Is Seidl's plan optimal for three particles with a Lorentzian repulsion?

On a continuous line, the unit cells from x = 0 to 12 have constant densities ρ = A 0.4, B 0.35, C 0.2, D 0.1, E 0.1, F 0.2, G 0.35, H 0.4, J 0.4, K 0.25, L 0.15, M 0.1. Pairs at distance d repel with w = 16/(d² + 16). V is the least mean repulsion of any plan, a joint distribution of the 3 positions with density ρ.

Bounds on V are rounded outwards (lower ones down, upper ones up), and percentages come from the printed numbers. Numbers after “at least” are rounded down, and those after “within” up, as is the constant κ.

With ∫xρ = 16.9 and ∫x²ρ = 130.20, the mean d² of a pair is at most (130.20 − 285.61/3) ≈ 35.0, which would need a fixed centre of mass. As w is falling and convex in d², V ≥ 0.941.

The running totals of ρ are 0.4, 0.75, 0.95, 1.05, 1.15, 1.35, 1.7, 2.1, 2.5, 2.75, 2.9, 3. Seidl's plan puts particles where they reach t, t + 1 and t + 2, for t uniform in (0, 1), moving linearly through
t | positions | repulsion, at the unrounded positions
0 | 0, 3.5, 7.75 | 1.246
0.05 | 0.13, 4, 7.88 | 1.242
0.1 | 0.25, 4.5, 8 | 1.246
0.15 | 0.38, 5, 8.13 | 1.259
0.35 | 0.88, 6, 8.63 | 1.288
0.4 | 1, 6.14, 8.75 | 1.289
0.5 | 1.29, 6.43, 9 | 1.296
0.7 | 1.86, 7, 9.8 | 1.250
0.75 | 2, 7.13, 10 | 1.238
0.9 | 2.75, 7.5, 11 | 1.172
0.95 | 3, 7.63, 11.5 | 1.125
1 | 3.5, 7.75, 12 | 1.121
Integrating over t gives V ≤ 1.2460787. The plan would be optimal if w were convex in d, but w is concave below d ≈ 2.31. The tangent at d = 4 stays under w down to 0, and using it on that stretch makes w convex and gives V ≥ 1.2298808. The two differ because neighbours come within 2.58.

A plan on cell centres becomes a continuous one, with the same distances, when all particles slide together across their cells. This one gives V ≤ 1.258:
probability | cells | d | repulsion, rounded
0.05 | ADJ | 3, 8, 5 | 0.640 + 0.200 + 0.390 = 1.230
0.1 | AEJ | 4, 8, 4 | 0.500 + 0.200 + 0.500 = 1.200
0.2 | AFJ | 5, 8, 3 | 0.390 + 0.200 + 0.640 = 1.230
0.05 | AGJ | 6, 8, 2 | 0.308 + 0.200 + 0.800 = 1.308
0.25 | BGK | 5, 8, 3 | 0.390 + 0.200 + 0.640 = 1.230
0.1 | BHH | 6, 6, 0 | 0.308 + 0.308 + 1.000 = 1.616
0.05 | CGL | 4, 8, 4 | 0.500 + 0.200 + 0.500 = 1.200
0.1 | CHL | 5, 8, 3 | 0.390 + 0.200 + 0.640 = 1.230
0.05 | CHM | 5, 9, 4 | 0.390 + 0.165 + 0.500 = 1.055
0.05 | DHM | 4, 8, 4 | 0.500 + 0.200 + 0.500 = 1.200

For a lower bound, take any plan and round each coordinate up or down at random, independently and without bias, to a mesh of spacing h. That adds a variance of h²/6 on average, so if w″ ≤ κ the repulsion rises by at most κh²/6 for each pair, or κh²/2 in all. Here w″ peaks at d² = 16, and κ = 0.0313 suffices. Whatever the plan, each cell's weight goes equally to its ends, giving node occupations m. So for any potential u on the nodes, the rounded plan costs at least the mesh bound, Σmu + min(repulsion − Σu), minimized over all their configurations. For h = 1, with an optimal u rounded:
x = 0, 1, 2, 3, 4, 5, 6, 7, 8, 9, 10, 11, 12: m = 0.2, 0.375, 0.275, 0.15, 0.1, 0.15, 0.275, 0.375, 0.4, 0.325, 0.2, 0.125, 0.05; u = 0.175, 0.331, 0.454, 0.599, 0.569, 0.599, 0.629, 0.705, 0.705, 0.519, 0.32, 0.145, 0
Rounded down, Σmu is 1.4907 and the minimum is −0.249, with particles at 0, 4 and 8.

Finer meshes, with upper bounds from sliding plans across cells of side h (the best of which stands for V in gap/V), give
h | nodes | mesh bound | κh²/2, rounded up | V ≥ | V ≤ | gap/V | time
1 | 13 | 1.241 | 0.016 | 1.225 | 1.258 | 2.7% | 0.02 s
1/2 | 25 | 1.2438 | 0.0040 | 1.2398 | 1.2470 | 0.58% | 0.01 s
1/4 | 49 | 1.24408 | 0.00098 | 1.24310 | 1.24497 | 0.15% | 0.04 s
1/8 | 97 | 1.24414 | 0.00025 | 1.24389 | 1.24436 | 0.038% | 0.2 s
1/16 | 193 | 1.244159 | 0.000062 | 1.244097 | 1.244208 | 0.0089% | 0.8 s
1/32 | 385 | 1.2441596 | 0.0000153 | 1.2441443 | 1.2441741 | 0.0024% | 7 s

In the finest mesh plan, particles come as close as 0.031, and the centre of mass has variance 0.94, against 1.0 in Seidl's. A particle's mean distance to its nearest neighbour, by its cell, is (uncertified)
cell | A | B | C | D | E | F | G | H | J | K | L | M
Seidl's plan | 4.60 | 5.14 | 4.88 | 4.06 | 3.50 | 2.88 | 2.65 | 3.49 | 2.83 | 2.72 | 3.19 | 3.88
mesh plan | 4.60 | 5.26 | 4.70 | 3.98 | 3.66 | 3.05 | 2.89 | 2.51 | 3.20 | 2.91 | 3.36 | 4.05

The best of these bounds are 1.2441443 ≤ V ≤ 1.2441741, so Seidl's plan is too high by at least 0.15%. Changing the range in w = s/(d² + s), and taking the better of the mesh h = 1/16 and the bounds from Seidl's plan:
s | V ≥ | V ≤ | Seidl's plan | which is
1 | 0.1590 | 0.1591 | 0.1591 | optimal, as the tangent at d = 1 leaves w unchanged at all its distances
6.25 | 0.7123 | 0.7124 | 0.7124 | optimal, as the tangent at d = 2.5 leaves w unchanged at all its distances
42.25 | 1.8502268 | 1.8502853 | 1.8656439 | too high by at least 0.83%
144 | 2.4663 | 2.4664 | 2.4954 | too high by at least 1.1%